Temple's bound by hand for the lowest Pᵉ level of charges −3, −1, +12 with masses 1, 1, ∞

Particles 1, 2 and 3 have charges −3, −1, +12 and masses 1, 1, ∞, and move in continuous space. With ħ = 1,
H = p₁²/2 + p₂²/2 − 36/r₁ − 12/r₂ + 3/r₁₂,
where r₁ and r₂ are measured from particle 3.
The Pᵉ sector has L = 1 and even parity. It has no s orbitals, so its continuum starts at E∞ = −162, the 2p energy of the pair (1, 3). Enclose its lowest level E₁ with a single exponential, relative to the binding energy B = E∞ − E₁.

Bounds are rounded outwards (lower ones down, upper ones up). Gaps and the final percentages come from the printed numbers.

The next level. Removing the positive term 3/r₁₂ lowers the first levels to −180 (2p2p), −170 (2p3p) and −166.5 (2p4p). On 2p2p and 2p3p, r₁₂ has the matrix D ≈ [0.44284, −0.14142; −0.14142, 1.0536], and by Cauchy–Schwarz 1/r₁₂ is at least the operator that is D⁻¹ on them and 0 elsewhere (Bazley's projection). Adding 3D⁻¹ to their energies gives [−172.922, 0.950; 0.950, −167.025], with eigenvalues −173.071 and −166.876. 2p4p and the higher states stay put, so, rounding down, E₂ ≥ −166.88. With no level in between, (H − E₁)(H + 166.88) ≥ 0, which is Temple's E₁ ≥ ⟨H⟩ − σ²/(−166.88 − ⟨H⟩) for a state with ⟨H⟩ < −166.88 and variance σ².

An uncorrelated function. Take φ = A exp(−18r₁ − 4.6r₂), with wⱼ = xⱼ + iyⱼ, A = w₁z₂ − z₁w₂ and θᵢ the angle at particle i:
Hφ/φ = −172.58 − 2.8/r₂ + 3/r₁₂.
Here ⟨1/r₂⟩ = 2.3 and ⟨1/r₁₂⟩ ≈ 2.177, so ⟨H⟩ ≈ −172.5800 − 6.4400 + 6.5310 = −172.489. Also ⟨1/r₁₂²⟩ ≈ 6.124, ⟨1/r₂²⟩ = 529/75 and ⟨1/(r₂r₁₂)⟩ ≈ 6.331. The covariances of 1/r₂ and 1/r₁₂ are
[1.76, 1.32; 1.32, 1.38].
Weighted by the coefficients in Hφ/φ, the diagonal gives 13.80 + 12.42 and the cross terms −22.18, so σ² ≈ 4.04. Subtracting 4.04/5.609 gives −173.210 ≤ E₁ ≤ −172.489.

A correlated function. Take φ = A exp(−18r₁ − 5r₂ + 0.15r₁₂):
Hφ/φ = −174.5225 − 2/r₂ + 2.4/r₁₂ + 2.7 cos θ₁ + 0.75 cos θ₂.
Here ⟨1/r₂⟩ ≈ 2.4294, ⟨1/r₁₂⟩ ≈ 2.2785, ⟨cos θ₁⟩ ≈ 0.26150 and ⟨cos θ₂⟩ ≈ 0.94139, so ⟨H⟩ ≈ −174.5225 − 4.8588 + 5.4684 + 0.7061 + 0.7060 = −172.5008, which rounds up to −172.500. The covariances of 1/r₂, 1/r₁₂, cos θ₁ and cos θ₂ are
[1.976, 1.437, 0.1597, −0.08618; 1.437, 1.497, −0.01949, −0.07015; 0.1597, −0.01949, 0.1877, −0.007794; −0.08618, −0.07015, −0.007794, 0.009946].
Weighted by the coefficients in Hφ/φ, the diagonal gives 7.90 + 8.62 + 1.37 + 0.006 and the cross terms −15.80, so σ² ≈ 2.10. Subtracting 2.10/5.62 gives −172.874 ≤ E₁ ≤ −172.500.

For scale, a separate calculation with 91 Hylleraas terms gives −172.51936 ≤ E₁ ≤ −172.51911, whose upper end gives B ≈ 10.5. These are several choices of exp(−αr₁ − βr₂ + γr₁₂), some tuned on a coarse grid:
choice | α, β, γ | E₁ ≤ | σ² | E₁ ≥ | gap/B
hydrogenic | 18, 6, 0 | −171.747 | 18.97 | −175.65 | 0.37
tuned for ⟨H⟩ at γ = 0 | 18, 4.8, 0 | −172.494 | 4.03 | −173.212 | 0.068
tuned for Temple at γ = 0 | 18, 4.6, 0 | −172.489 | 4.04 | −173.210 | 0.069
tuned for ⟨H⟩ | 18, 4.8, 0.1 | −172.506 | 2.36 | −172.926 | 0.040
tuned for Temple | 18, 5, 0.15 | −172.500 | 2.10 | −172.874 | 0.036
exact cusps | 18, 6, 0.75 | −172.169 | 32.2 | −178.26 | 0.58

One more term, ψ = (1 + t f) A exp(−18r₁ − 5r₂ + 0.15r₁₂), with t chosen for the lower bound:
f | t | E₁ ≤ | σ² | E₁ ≥ | gap/B
r₁₂² | −0.037 | −172.495 | 1.99 | −172.850 | 0.034
r₁r₂ cos θ₃ | 0.095 | −172.5018 | 1.891 | −172.839 | 0.032
r₂² | 0.39 | −172.482 | 2.025 | −172.844 | 0.034
The table leaves out f = r₁₂, (r₁ − r₂)², r₁r₂, r₁, r₂ and (r₁₂ − r₂), each of which removes under 3% of the lower bound's error. For f = r₁r₂ cos θ₃, in Lehmann's form, E₁ ≥ −166.88 + ‖(H + 166.88)ψ‖²/⟨ψ|H + 166.88|ψ⟩ ≈ −166.88 − (33.690 − 4.1106t + 21.283t²)/(5.6209 + 0.018760t − 0.16230t²), which at t = 0.095 is at least −172.839.

Measured from −172.51911, that function's upper bound is 0.16% of B higher and its lower bound 3.0% lower, against 71% without repulsion. Bazley's small matrix itself gives E₁ ≥ −173.08, which is 5.3% lower.